Jaynes–Cummings–Hubbard model on the square lattice at filling 1

Each site of the infinite square lattice holds any number of photons a, and one two-level atom with lowering operator σ, so that n = a†a + σ†σ counts excitations. A site has 4 neighbours.
H = −Σ_⟨ij⟩ K_ij + Σ u_i, with K_ij = a_i†a_j + h.c. and u = −40σ†σ − 40(a†σ + σ†a).
Bound e, the lowest energy per site at mean density ⟨n⟩ = 1.

Bounds and percentage ranges are rounded outwards (lower ends down, upper ends up), and the tail's coefficients down. Gaps and other percentages come from the printed numbers.

Anderson's bound writes H as a sum of overlapping cluster Hamiltonians h, each at least its lowest level. A chemical potential handles the density: replacing u by v = u + 21n shifts e by 21. Each h conserves N = Σ n, so small N can be diagonalized (levels at or near the minimum are rounded down, to certified floors). For the tail of large N, h is bounded by a sum of one-site floors, since ±K_ij ≤ n_i + n_j, and a tangent to the lower polariton, −20 − √(400 + 1600n), gives u ≥ −6889/126 − (800/63)n.
A bond has h = −K₁₂ + ¼(v₁ + v₂). On |σ, σ⟩, |a, σ⟩, |a, a⟩, |aσ, 0⟩, |a², 0⟩ (symmetrized) it is [−19/2, −10√2, 0, 0, 0; −10√2, 1/2, −10√2, −1, 0; 0, −10√2, 21/2, 0, −2; 0, −1, 0, 1/2, −10√2; 0, 0, −2, −10√2, 21/2]. For N = 0…5 the lowest levels are 0, −11.2159, −21.91735, −21.7444, −21.095, −20.069. For whole n the floor is (271/252)n − 13.669 ≥ n − 13.669 on each end, so h ≥ N − 27.338, which is at least −21.338 from N = 6 on. So e ≥ −21 + 2 × (−21.91735) ≥ −64.8347.

Trial states bound e from above. The best Gutzwiller product of one-site states that was found has n = 1. On-site energy −64.72136 and hopping 0 give e ≤ −64.7213. Products of clusters of 2 sites, holding 1/4 of the bonds, give −64.7284. Those of 4 sites, holding 1/2 of the bonds, give −64.7355. A pair gas starts from n = 1 everywhere, each site in its lowest state, with energy −64.7214. Exciting a bond to the normalized first-order correction to its two sites costs Δ = 49.55, with matrix element τ = 0.8378. Let ψ be the square root of a distribution that excites disjoint bonds with weight y² each, y = 0.017. As ψ ≥ 0 and no off-diagonal element of H is positive, other hops can be dropped, and a bond that is excited with probability w adds at most w(Δ − 2τ/y). The monomer–dimer recursion gives w ≥ 0.0002884. With 2 bonds per site that adds at most −0.0282, so e ≤ −64.7496.

In the table, a cluster's bonds first have equal weights within a class, each with its share of its ends. Then each u, n and bond gets its own weight. The chemical potential is optimized for every entry. Sectors up to the listed N are certified one by one, on symmetric states, which hold the lowest level by Perron–Frobenius. A star is all the bonds at one site. An asterisk means that the tail's floor is reached, so a higher N could do better. Gaps from the reweighted bounds to −64.7496 are relative to T = 0.0569, the size of the retained hopping energy in the pair gas.
clusters | sites | N ≤ | states in the largest sector | e ≥ (equal) | e ≥ (reweighted) | gap | seconds
bonds | 2 | 18 | 37 | −64.8347 | −64.8347 | 150% | 0.07
pairs of adjacent bonds | 3 | 10 | 211 | −64.8012 | −64.7842* | 61% | 0.5
4-rings | 4 | 12 | 666 | −64.7786 | −64.7786 | 51% | 0.4
stars | 5 | 15 | 4150 | −64.7683 | −64.7558* | 11% | 2

For the stars, leaving the weights of n or of u unoptimized gives −64.7623 or −64.7672. With all weights free, also making equivalent sites agree on every P(n) up to n = 4 gives −64.7528. Thus −64.7528 ≤ e ≤ −64.7496, and the Gutzwiller bound is too high by 49% to 56% of T.

With the hopping scaled by s, using reweighted stars (the Gutzwiller bound stays at −64.7213):
s | e ≥
1/4 | −64.7235
1/2 | −64.7299
3/4 | −64.7404
5/4 | −64.7746 (limited by the tail)
3/2 | −64.7983 (limited by the tail)
2 | −64.8652 (limited by the tail)
As e is concave in s, the true hopping energy at s = 1 is at least (−64.7983 + 64.7496)/0.5 = −0.0974 and at most (−64.7496 + 64.7299)/0.5 = −0.0394.